Do the charges −1, −1.05 and 3/2 bind at masses 1, 0.9 and 1/4?

In the 3D continuum (ħ = 1), three particles with masses 1, 0.9 and 1/4 and charges −1, −1.05 and 3/2 have
H = p₁²/2 + 5p₂²/9 + 2p₃² + 1.05/r₁₂ − 3/(2r₁₃) − 1.575/r₂₃.
E is the bottom of the spectrum at zero total momentum.

Final and intermediate bounds are rounded outwards (lower ones down, upper ones up), with their coefficients rounded in the safe direction. Percentages come from the printed numbers.

1. The threshold. The atom 13 has reduced mass 0.2 and energy −0.225 and the atom 23 has reduced mass 9/46 and energy −35721/147200, so binding means E < −35721/147200 ≈ −0.24267. Far away, particle 1 feels −0.45/r, which guarantees some binding but not how much.

2. One exponential. Any state's mean energy bounds E from above. Put r₁₂ = x + y, r₁₃ = x + z, r₂₃ = y + z, with volume r₁₂r₁₃r₂₃ dx dy dz. For the weight exp(−αx − βy − γz), let Π = αβγ. In units of 1/Π³, the overlap (the integral of 1) is 2(α + β + γ)(αβ + αγ + βγ) − 4Π, and the integral of 1/r₁₂ is 2α²β² + (α + β + γ)Π. By parts, ψ = e^(−F) has ⟨p²⟩ = ⟨∇²F⟩/2. Between two exponentials with exponents a, b and a′, b′ at a particle, its p² gives (a + b)(a′ + b′) − (ab′ + a′b)(1 − cos θ), with θ the angle there, and the integral of 1 − cos θ₁ is 4α²(β + γ). Take ψ = exp(−r₁₂/2 − 2r₁₃ − 5r₂₃/2).
ψ² has (α, β, γ) = (5, 6, 9), Π = 270 and overlap 2·20·129 − 4·270 = 4080. 1/r₁₂ gives 2·30² + 5400 = 7200, 1/r₁₃ gives 2·45² + 5400 = 9450 and 1/r₂₃ gives 2·54² + 5400 = 11232.
Then p₁² gives (1/2)·7200 + 2·9450 = 22500, p₂² gives (1/2)·7200 + (5/2)·11232 = 31680 and p₃² gives 2·9450 + (5/2)·11232 = 46980. The kinetic energy is (1/2)·22500 + (5/9)·31680 + 2·46980 = 122810 and the net attraction is −1.05·7200 + (3/2)·9450 + 1.575·11232 = 24305.4.
Multiplying the exponents by λ gives ⟨H⟩ ≤ 30.1005λ² − 5.95720λ. At λ ≈ 0.09896, E ≤ −5.95720²/(4·30.1005) ≤ −0.29474. That is 21.5% below −35721/147200.

3. Two exponentials. Take ψ = φ + 0.8χ, with φ = exp(−r₁₂ − 2r₁₃ − 6r₂₃) and χ = exp(−r₁₂ − 6r₁₃ − 2r₂₃).
φ² has (α, β, γ) = (6, 14, 16), Π = 1344 and overlap 2·36·404 − 4·1344 = 23712. 1/r₁₂ gives 2·84² + 48384 = 62496, 1/r₁₃ gives 2·96² + 48384 = 66816 and 1/r₂₃ gives 2·224² + 48384 = 148736.
Then p₁² gives 62496 + 2·66816 = 196128, p₂² gives 62496 + 6·148736 = 954912 and p₃² gives 2·66816 + 6·148736 = 1026048. The kinetic energy is (1/2)·196128 + (5/9)·954912 + 2·1026048 = 8042000/3 and the net attraction is −1.05·62496 + (3/2)·66816 + 1.575·148736 = 268862.4.
φχ has (α, β, γ) = (10, 10, 16), Π = 1600 and overlap 2·36·420 − 4·1600 = 23840. 1/r₁₂ gives 2·100² + 57600 = 77600, 1/r₁₃ gives 2·160² + 57600 = 108800 and 1/r₂₃ gives 2·160² + 57600 = 108800. The three 1 − cos θ give 10400, 10400 and 20480.
Then p₁² gives 21·23840 − 8·10400 = 417440, p₂² gives 21·23840 − 8·10400 = 417440 and p₃² gives 64·23840 − 40·20480 = 706560. The kinetic energy is (1/2)·417440 + (5/9)·417440 + 2·706560 = 16683760/9 and the net attraction is −1.05·77600 + (3/2)·108800 + 1.575·108800 = 253080.
χ² has (α, β, γ) = (14, 6, 16), Π = 1344 and overlap 2·36·404 − 4·1344 = 23712. 1/r₁₂ gives 2·84² + 48384 = 62496, 1/r₁₃ gives 2·224² + 48384 = 148736 and 1/r₂₃ gives 2·96² + 48384 = 66816.
Then p₁² gives 62496 + 6·148736 = 954912, p₂² gives 62496 + 2·66816 = 196128 and p₃² gives 6·148736 + 2·66816 = 1026048. The kinetic energy is (1/2)·954912 + (5/9)·196128 + 2·1026048 = 2638512 and the net attraction is −1.05·62496 + (3/2)·148736 + 1.575·66816 = 262718.4.
Relative to φ², the other two have the weights 1.6·(21/25)³ = 0.9483264 and 0.64·1³ = 0.64. The sums are about 61495.8 for the norm, 6127280 for the kinetic energy and 677005 for the attraction.
Multiplying the exponents by λ gives ⟨H⟩ ≤ 99.6374λ² − 11.0089λ. At λ ≈ 0.05524, E ≤ −11.0089²/(4·99.6374) ≤ −0.30409.

Result: E ≤ −0.30409. The system is bound by at least 0.30409 − 35721/147200 ≥ 0.06142, or about 25.3% of the atom's binding energy. A large basis gives −0.31619 (uncertified), so the proof finds about 84% of the binding.
Step 3's state has ⟨1/r₁₂⟩ ≤ 0.159, ⟨1/r₁₃⟩ ≈ 0.238 and ⟨1/r₂₃⟩ ≈ 0.265. So it stays below −35721/147200 while the coefficient of 1/r₁₂ is under 1.05 + 0.06142/0.159 ≥ 1.43.

Second case. Three particles with masses 1, 0.9 and 1/4 and charges −1, −1.2 and 3/2 have
H = p₁²/2 + 5p₂²/9 + 2p₃² + 1.2/r₁₂ − 3/(2r₁₃) − 1.8/r₂₃.

1. The threshold. The atom 13 has reduced mass 0.2 and energy −0.225 and the atom 23 has reduced mass 9/46 and energy −729/2300, so binding means E < −729/2300 ≈ −0.31696. Far away, particle 1 feels −0.3/r, which guarantees some binding but not how much.

2. One exponential. Take ψ = exp(−r₁₂/2 − 3r₁₃/2 − 7r₂₃/2).
ψ² has (α, β, γ) = (4, 8, 10), Π = 320 and overlap 2·22·152 − 4·320 = 5408. 1/r₁₂ gives 2·32² + 7040 = 9088, 1/r₁₃ gives 2·40² + 7040 = 10240 and 1/r₂₃ gives 2·80² + 7040 = 19840.
Then p₁² gives (1/2)·9088 + (3/2)·10240 = 19904, p₂² gives (1/2)·9088 + (7/2)·19840 = 73984 and p₃² gives (3/2)·10240 + (7/2)·19840 = 84800. The kinetic energy is (1/2)·19904 + (5/9)·73984 + 2·84800 = 1985888/9 and the net attraction is −1.2·9088 + (3/2)·10240 + 1.8·19840 = 40166.4.
Multiplying the exponents by λ gives ⟨H⟩ ≤ 40.8015λ² − 7.42721λ. At λ ≈ 0.09102, E ≤ −7.42721²/(4·40.8015) ≤ −0.33799. That is 6.6% below −729/2300.

3. Two exponentials. Take ψ = φ + 2χ/3, with φ = exp(−r₁₂ − 2r₁₃ − 8r₂₃) and χ = exp(−r₁₂ − 8r₁₃ − 3r₂₃).
φ² has (α, β, γ) = (6, 18, 20), Π = 2160 and overlap 2·44·588 − 4·2160 = 43104. 1/r₁₂ gives 2·108² + 95040 = 118368, 1/r₁₃ gives 2·120² + 95040 = 123840 and 1/r₂₃ gives 2·360² + 95040 = 354240.
Then p₁² gives 118368 + 2·123840 = 366048, p₂² gives 118368 + 8·354240 = 2952288 and p₃² gives 2·123840 + 8·354240 = 3081600. The kinetic energy is (1/2)·366048 + (5/9)·2952288 + 2·3081600 = 7986384 and the net attraction is −1.2·118368 + (3/2)·123840 + 1.8·354240 = 681350.4.
φχ has (α, β, γ) = (12, 13, 21), Π = 3276 and overlap 2·46·681 − 4·3276 = 49548. 1/r₁₂ gives 2·156² + 150696 = 199368, 1/r₁₃ gives 2·252² + 150696 = 277704 and 1/r₂₃ gives 2·273² + 150696 = 299754. The three 1 − cos θ give 19584, 22308 and 44100.
Then p₁² gives 27·49548 − 10·19584 = 1141956, p₂² gives 36·49548 − 11·22308 = 1538340 and p₃² gives 110·49548 − 70·44100 = 2363280. The kinetic energy is (1/2)·1141956 + (5/9)·1538340 + 2·2363280 = 18456514/3 and the net attraction is −1.2·199368 + (3/2)·277704 + 1.8·299754 = 716871.6.
χ² has (α, β, γ) = (18, 8, 22), Π = 3168 and overlap 2·48·716 − 4·3168 = 56064. 1/r₁₂ gives 2·144² + 152064 = 193536, 1/r₁₃ gives 2·396² + 152064 = 465696 and 1/r₂₃ gives 2·176² + 152064 = 214016.
Then p₁² gives 193536 + 8·465696 = 3919104, p₂² gives 193536 + 3·214016 = 835584 and p₃² gives 8·465696 + 3·214016 = 4367616. The kinetic energy is (1/2)·3919104 + (5/9)·835584 + 2·4367616 = 33476992/3 and the net attraction is −1.2·193536 + (3/2)·465696 + 1.8·214016 = 851529.6.
Relative to φ², the other two have the weights (4/3)·(60/91)³ ≈ 0.3821803 and (4/9)·(15/22)³ ≈ 0.1408715. The sums are about 69938.1 for the norm, 11909600 for the kinetic energy and 1075280 for the attraction.
Multiplying the exponents by λ gives ⟨H⟩ ≤ 170.288λ² − 15.3747λ. At λ ≈ 0.04514, E ≤ −15.3747²/(4·170.288) ≤ −0.34703.

Result: E ≤ −0.34703. The system is bound by at least 0.34703 − 729/2300 ≥ 0.03007, or about 9.5% of the atom's binding energy. A large basis gives −0.35865 (uncertified), so the proof finds about 72% of the binding.
Step 3's state has ⟨1/r₁₂⟩ ≤ 0.144, ⟨1/r₁₃⟩ ≈ 0.191 and ⟨1/r₂₃⟩ ≈ 0.322. So it stays below −729/2300 while the coefficient of 1/r₁₂ is under 1.2 + 0.03007/0.144 ≥ 1.40.